Replacing the long-range repulsion in a C₁₂H₁₂ non-Kekulé diradical with one square by a short-range lower bound

The molecule is C₁₂H₁₂, with the SMILES [CH2]C(=C)C1=C([CH2])C(=CC=C)C1=C. Its 12 carbons, numbered in that order, have one π orbital each, and the 12 bonds are 1–2–3, 4–5–6, 7–8–9–10, 11–12, 2–4, 4–11, 5–7 and 7–11. The Hamiltonian is H = −t Σ hᵢⱼ + U Σ nᵢ↑nᵢ↓ + Σ Vᵢⱼ(nᵢ − 1)(nⱼ − 1), where hᵢⱼ = Σσ (c†ᵢσ cⱼσ + h.c.) hops along a bond. Here t = 2.4 eV and U = 8 eV. The geometry is idealized as flat, with bonds of 1.4 Å, regular rings, radial bonds from the rings and 120° angles in the chains; 1–2–4–5, 11–7–8–9 and 7–8–9–10 are trans. The last sum has each pair of atoms once. At r Å apart, Vᵢⱼ is the screened form U/(2√(1 + 0.6117r²)) rounded to 0.01 eV, which at the shortest distances gives 2.70 eV at 1.40 Å, 2.17 eV at 1.98 Å and 1.87 eV at 2.42 Å.

E₀ is the lowest energy of this finite Pariser–Parr–Pople model with 12 π electrons. How much of the repulsion can a short-range model keep, while staying below it as an operator?

Bounds are rounded outwards (lower ones down, upper ones up), and the uniform repulsion W is rounded down. Errors come from the printed numbers.

Up to one-body terms the repulsion is ½Σᵢⱼ Vᵢⱼnᵢnⱼ, with Vᵢᵢ = U. Some of its rows are:
atom 1: 8.00, 2.70, 1.87, 1.87, 1.28, 1.04, 1.15, 0.89, 0.76, 0.63, 1.53, 1.44
atom 2: 2.70, 8.00, 2.70, 2.70, 1.77, 1.42, 1.42, 1.03, 0.89, 0.72, 1.77, 1.42
atom 3: 1.87, 2.70, 8.00, 1.87, 1.53, 1.44, 1.15, 0.89, 0.81, 0.67, 1.28, 1.04
atom 4: 1.87, 2.70, 1.87, 8.00, 2.70, 1.77, 2.17, 1.42, 1.15, 0.89, 2.70, 1.77
atom 5: 1.28, 1.77, 1.53, 2.70, 8.00, 2.70, 2.70, 1.77, 1.53, 1.09, 2.17, 1.42
atom 6: 1.04, 1.42, 1.44, 1.77, 2.70, 8.00, 1.77, 1.42, 1.44, 1.06, 1.42, 1.03

Put xᵢ = nᵢ − 1, so that Σxᵢ = 0; all eigenvalues below are on such neutral vectors. If V − W is positive semidefinite on them, dropping ½x·(V − W)x can only lower the energy. This is Onsager's argument, and it leaves the repulsion W and a one-body potential. The simpler model's ground state, tried in the full H, also gives an upper bound. A uniform on-site W can be as large as V's least eigenvalue, 4.544 eV, whose charge pattern is (0.07, −0.30, 0.08, 0.48, −0.44, 0.13, 0.44, −0.21, 0.08, −0.03, −0.44, 0.14). With W = 4.54 eV, the dropped term's mean in H's numerical ground state is spread over V's eigenvectors as follows.

eigenvalue v | ⟨x²⟩ along it | ½(v − 4.54)⟨x²⟩
4.544 | 0.5387 | 0.001
4.789 | 0.5003 | 0.062
4.970 | 0.4787 | 0.103
4.999 | 0.4802 | 0.110
5.302 | 0.4232 | 0.161
6.005 | 0.2066 | 0.151
6.029 | 0.2825 | 0.210
6.402 | 0.2038 | 0.190
7.888 | 0.1225 | 0.205
8.573 | 0.1026 | 0.207
10.920 | 0.0464 | 0.148

A small semidefinite program then chooses, for each of three ranges, a W that is positive semidefinite on neutral vectors and makes that mean nearly least, and V − W ⪰ 0 is checked exactly after rounding. The longest-ranged W is not shown. The table has each entry where some W isn't 0.

atom or pair | V | W on-site | W up to one bond
1 | 8.00 | 5.93 | 5.78
2 | 8.00 | 4.15 | 5.47
3 | 8.00 | 5.85 | 5.79
4 | 8.00 | 4.86 | 5.41
5 | 8.00 | 4.09 | 5.61
6 | 8.00 | 5.76 | 6.29
7 | 8.00 | 4.51 | 5.24
8 | 8.00 | 4.92 | 5.48
9 | 8.00 | 4.37 | 5.45
10 | 8.00 | 5.83 | 6.26
11 | 8.00 | 4.13 | 5.48
12 | 8.00 | 5.58 | 6.25
1–2 | 2.70 | 0 | 0.46
2–3 | 2.70 | 0 | 0.49
2–4 | 2.70 | 0 | 0.48
4–5 | 2.70 | 0 | 0.42
4–11 | 2.70 | 0 | 0.37
5–6 | 2.70 | 0 | 0.90
5–7 | 2.70 | 0 | 0.37
7–8 | 2.70 | 0 | 0.49
7–11 | 2.70 | 0 | 0.34
8–9 | 2.70 | 0 | 0.37
9–10 | 2.70 | 0 | 0.70
11–12 | 2.70 | 0 | 0.79

Each interacting model's energy is certified by Barta's inequality in Lieb's cone of spin-reflection-positive states, in about 10 s. The best determinant found, with Sᶻ = 1, gives −19.416 eV, which is 1.838 eV above the last row's upper bound. Errors are measured from that bound, as shares of this correlation energy.

W | largest eigenvalue of V − W | dropped term's mean in H's state | Σ⟨nᵢ↑nᵢ↓⟩ in the simpler model | E₀ ≥ | E₀ ≤ | lower bound's error
none (Hartree) | 10.92 | 9.234 | degenerate | −33.492 | – | 666%
uniform on-site | 6.38 | 1.548 | 1.88 | −22.938 | −21.102 | 92%
on-site | 5.95 | 1.020 | 1.80 | −22.351 | −21.167 | 60%
up to one bond | 4.46 | 0.497 | 1.75 | −21.772 | −21.231 | 28%
up to two bonds | 2.06 | 0.257 | 1.72 | −21.518 | −21.247 | 14%
all of V | 0.00 | 0.000 | 1.69 | −21.255 | −21.254 | –

Cutting V off in the fluctuations x, while keeping the one-body potential, isn't safe. Taking U alone or U and the bonds' Vᵢⱼ as W leaves least eigenvalues of −3.46 and −3.89 eV in V − W, and gives energies of about −17.468 and −21.053 eV, both above E₀.